Certifying the spin gap of a ring of 10 sites in the Hubbard model

The 10 sites have one orbital each, and the 10 bonds are 1–2–…–10 and 1–10. The Hamiltonian is H = −t Σ hᵢⱼ + U Σ nᵢ↑nᵢ↓, where hᵢⱼ = Σσ (c†ᵢσ cⱼσ + h.c.) hops along a bond. Here t = 1 and U = 2, so energies are in units of t.

For 10 electrons in this finite lattice model, E(S) is the lowest energy with total spin S. Which spin lies lowest, and by how much?

Bounds are rounded outwards (lower ones down, upper ones up). Gaps and percentages come from the rounded numbers.

The one-electron levels are ±2, ±1.618 (twice) and ±0.618 (twice), so 10 free electrons close a shell below a gap of 1.236. Sites 1, 3, 5, 7 and 9 form one sublattice, against five in the other, so Lieb's theorem gives S = 0, but not the size of the gap. The table has the first four of the six possible spins.

S | multiplets | free electrons | E(S) ≤ (Lanczos vector)
0 | 19,404 | −12.94 | −8.638
1 | 29,700 | −11.71 | −7.869
2 | 12,375 | −10.47 | −6.834
3 | 1,925 | −7.24 | −4.737

The trial states suggest Δ = E(1) − E(0) ≈ 0.769, but a positive lower bound on Δ needs a lower bound on E(1) above −8.638. We minimize ⟨H⟩ over moments for which ⟨A†B⟩ is a positive semidefinite matrix, and verify the dual solution in interval arithmetic. The sector enters as ⟨A†Z⟩ = 0 for Z = Σnᵢ − 10 and the total Sᶻ − S and S⁺, which annihilate a multiplet's top state. Moments are averaged over particle–hole conjugation and the 20 permutations of the sites that preserve H. Rung 0 draws A and B from 1, cᵢσ, nᵢ, nᵢ↑nᵢ↓, cᵢ↑cᵢ↓ and the spins Sᵢ, and each later rung adds a family, all together with adjoints, spin-rotated images and i ↔ j.

rung | added | moments | seconds | E(0) ≥ | E(1) ≥ | Δ ≥ | Δ ≤
0 | – | 24 and 37 | 0.08 | −12.945 | −11.709 | −3.071 | 5.076
1 | nᵢ↓cᵢ↑ on the 10 sites | 29 and 47 | 0.09 | −9.078 | −8.487 | 0.151 | 1.209
2 | Sᶻᵢcⱼ↑ + S⁻ᵢcⱼ↓ on the 10 bonds | 44 and 78 | 0.1 | −8.857 | −8.149 | 0.489 | 0.988
3 | Sᶻᵢcₖ↑ + S⁻ᵢcₖ↓ on the 10 pairs i, k two bonds apart | 68 and 126 | 0.2 | −8.799 | −8.122 | 0.516 | 0.930
4 | c†ⱼ↓cᵢ↑cᵢ↓ on the 10 bonds | 97 and 185 | 0.3 | −8.792 | −8.115 | 0.523 | 0.923
5 | c†c and cc on all 45 pairs (the D, Q and G conditions) | 183 and 389 | 1.4 | −8.730 | −7.975 | 0.663 | 0.861
6 | nᵢcⱼ↑ on the 10 bonds | 214 and 453 | 1.6 | −8.710 | −7.961 | 0.677 | 0.841
7 | the spin-½ parts of c†cc, one factor per site, on the 10 connected triples | 343 and 718 | 4.5 | −8.682 | −7.932 | 0.706 | 0.813

Rung 1 is the first to prove Δ > 0, and the last bracket is 14% as wide as the expected gap. For the other spins, rung 1 without the condition on S⁺ gives E(S) ≥ −7.242 for all S ≥ 2. So the ground state is a singlet, and these bounds put every other spin at least 0.706 higher. The differences of each rung's two lower bounds, 0.591, 0.708, 0.677, 0.677, 0.755, 0.749 and 0.750 from rung 1 on, are only estimates. At rung 7, a rotation-invariant mixture with only ⟨S²⟩ ≥ 2 has 343 moments and gives E(1) ≥ −8.385, a loss of 0.453. Keeping Sᶻ = 1 but dropping the condition on S⁺ gives −7.932, with no loss at these digits.

Some uncertified moments at rung 7, beside the symmetry-averaged trial states', are:

moment | S = 0, optimum | S = 0, trial | S = 1, optimum | S = 1, trial
⟨Sᶻ₁⟩ | 0.000 | 0.000 | 0.100 | 0.100
⟨h₁₂⟩ | 1.216 | 1.222 | 1.092 | 1.096
electrons per orbital at −1.618 | 1.949 | 1.950 | 1.927 | 1.931
electrons per orbital at −0.618 | 1.888 | 1.905 | 1.463 | 1.464
electrons per orbital at 0.618 | 0.112 | 0.095 | 0.537 | 0.536
electrons per orbital at 1.618 | 0.051 | 0.050 | 0.073 | 0.069

For other values of U the first rungs give these lower bounds on Δ.

U | E(0) ≤ | E(1) ≤ | difference | rung 1 | rung 2 | rung 3 | rung 4 | rung 5 | rung 6 | rung 7
−8 | −43.314 | −38.076 | 5.238 | 3.235 | 3.681 | 3.863 | 4.046 | 4.473 | 4.597 | 4.764
−2 | −18.638 | −17.224 | 1.414 | 0.642 | 0.711 | 0.811 | 0.912 | 1.278 | 1.301 | 1.342
1 | −10.614 | −9.598 | 1.016 | 0.665 | 0.857 | 0.863 | 0.866 | 0.980 | 0.986 | 0.998
4 | −5.834 | −5.434 | 0.400 | −0.482 | −0.025 | 0.070 | 0.080 | 0.168 | 0.217 | 0.261
8 | −3.314 | −3.115 | 0.199 | −0.587 | −0.208 | −0.056 | −0.051 | −0.031 | 0.012 | 0.049
16 | −1.727 | −1.623 | 0.104 | −0.339 | −0.153 | −0.028 | −0.026 | −0.023 | −0.011 | 0.005